Valence bonds for a Heisenberg magnet on a square with a triangular roof

Site i has spin sᵢ and spin vector Sᵢ (ħ = 1). Enclose the lowest level E₀ of total spin 1/2, for
  (a) H = 2S₁·S₂ + 3S₁·S₄ + 2S₁·S₅ + 3S₂·S₃ + 2S₂·S₅ + 2S₃·S₄, with all spins 1/2
  (b) H = S₁·S₂ + 5S₁·S₄ + S₁·S₅ + 5S₂·S₃ + S₂·S₅ + 5S₃·S₄, with all spins 1/2
  (c) H = 4S₁·S₂ + 4S₁·S₄ + S₁·S₅ + 4S₂·S₃ + S₂·S₅ + 4S₃·S₄, with all spins 1/2

Bounds, including those on percentages, are rounded outwards (lower ones down, upper ones up). Percentages come from the rounded numbers as printed.

(a) Let (i j) be the singlet ↑ᵢ↓ⱼ − ↓ᵢ↑ⱼ, and let the unpaired spin point up. A basis is a = (1 2)(3 4), b = (2 3)(4 5), c = (1 2)(4 5), d = (1 4)(2 3), e = (2 5)(3 4). The operator Tᵢⱼ = ½ − 2Sᵢ·Sⱼ is 1 minus the swap, and crossed bonds reduce by (1 3)(2 4) = (1 2)(3 4) + (1 4)(2 3) and (1 3)↑₂ = (1 2)↑₃ + (2 3)↑₁. It turns a, b, c, d, e into
  T₁₂: 2a, −c, 2c, −a, −a
  T₁₄: −d, −d, a + b + c + d + e, 2d, a + b + c + d + e
  T₁₅: a + e, b + d, −a − b − d − e, b + d, a + e
  T₂₃: −d, 2b, −b, 2d, −b
  T₂₅: −e, −e, a + b + c + d + e, a + b + c + d + e, 2e
  T₃₄: 2a, −e, −a, −a, 2e
Here H = 7/2 + K/2 with K = −2T₁₂ − 3T₁₄ − 2T₁₅ − 3T₂₃ − 2T₂₅ − 2T₃₄, and
  Ka = −10a + 6d
  Kb = −8b + 2c + d + 4e
  Kc = −a − 9c − 3d − 3e
  Kd = 2a − 4b − 2c − 16d − 2e
  Ke = −3a − 3c − 3d − 13e

The characteristic polynomial is x⁵ + 56x⁴ + 1204x³ + 12384x² + 60816x + 114048 = (x² + 22x + 108)(x³ + 34x² + 348x + 1056). At x = −17.74 − u, x³ + 34x² + 348x + 1056 is −(u³ + 19.22u² + 85.8028u + 0.374…), which has no zero for u ≥ 0, and at x = −17.73 it has the other sign, about 0.48. The factor x² + 22x + 108 first vanishes at −11 − √13 ≈ −14.61. So the lowest root lies between −17.74 and −17.73. Hence −5.37 ≤ E₀ ≤ −5.365. The best single pairing, (1 4)(2 3), has −9/2, so resonance supplies between 16% and 17% of E₀.

(b) Here H = 9/2 + K/2 with K = −T₁₂ − 5T₁₄ − T₁₅ − 5T₂₃ − T₂₅ − 5T₃₄, and
  Ka = −13a + 10d
  Kb = −11b + c + 4d + 6e
  Kc = −8c − 5d − 5e
  Kd = 5a − 2b − c − 22d − e
  Ke = −5a − 5c − 5d − 18e

The characteristic polynomial is x⁵ + 72x⁴ + 1934x³ + 24088x² + 139181x + 299880 = (x + 8)(x² + 26x + 119)(x² + 38x + 315). The factor x² + 38x + 315 first vanishes at −19 − √46 ≈ −25.78 and x² + 26x + 119 first vanishes at −13 − 5√2 ≈ −20.07. The lowest root is −19 − √46 ≈ −25.7823. Hence E₀ = −5 − √46/2 ≈ −8.3912. The best single pairing, (1 4)(2 3), has −15/2, so resonance supplies about 11% of E₀.

(c) Here H = 9/2 + K/2 with K = −4T₁₂ − 4T₁₄ − T₁₅ − 4T₂₃ − T₂₅ − 4T₃₄, and
  Ka = −17a + 8d
  Kb = −9b + 4c + 3d + 5e
  Kc = −13c − 4d − 4e
  Kd = 7a − 2b − c − 18d − e
  Ke = −a − 4c − 4d − 15e

The characteristic polynomial is x⁵ + 72x⁴ + 1974x³ + 25848x² + 162601x + 395232 = (x² + 28x + 179)(x³ + 44x² + 563x + 2208). At x = −25.04 − u, x³ + 44x² + 563x + 2208 is −(u³ + 31.12u² + 240.4848u + 1.56…), and at x = −25.03 it is about 0.83. The factor x² + 28x + 179 first vanishes at −14 − √17 ≈ −18.12. So the lowest root lies between −25.04 and −25.03. Hence −8.02 ≤ E₀ ≤ −8.015. The best single pairing, (1 4)(2 3), has −6, so resonance supplies between 25% and 26% of E₀.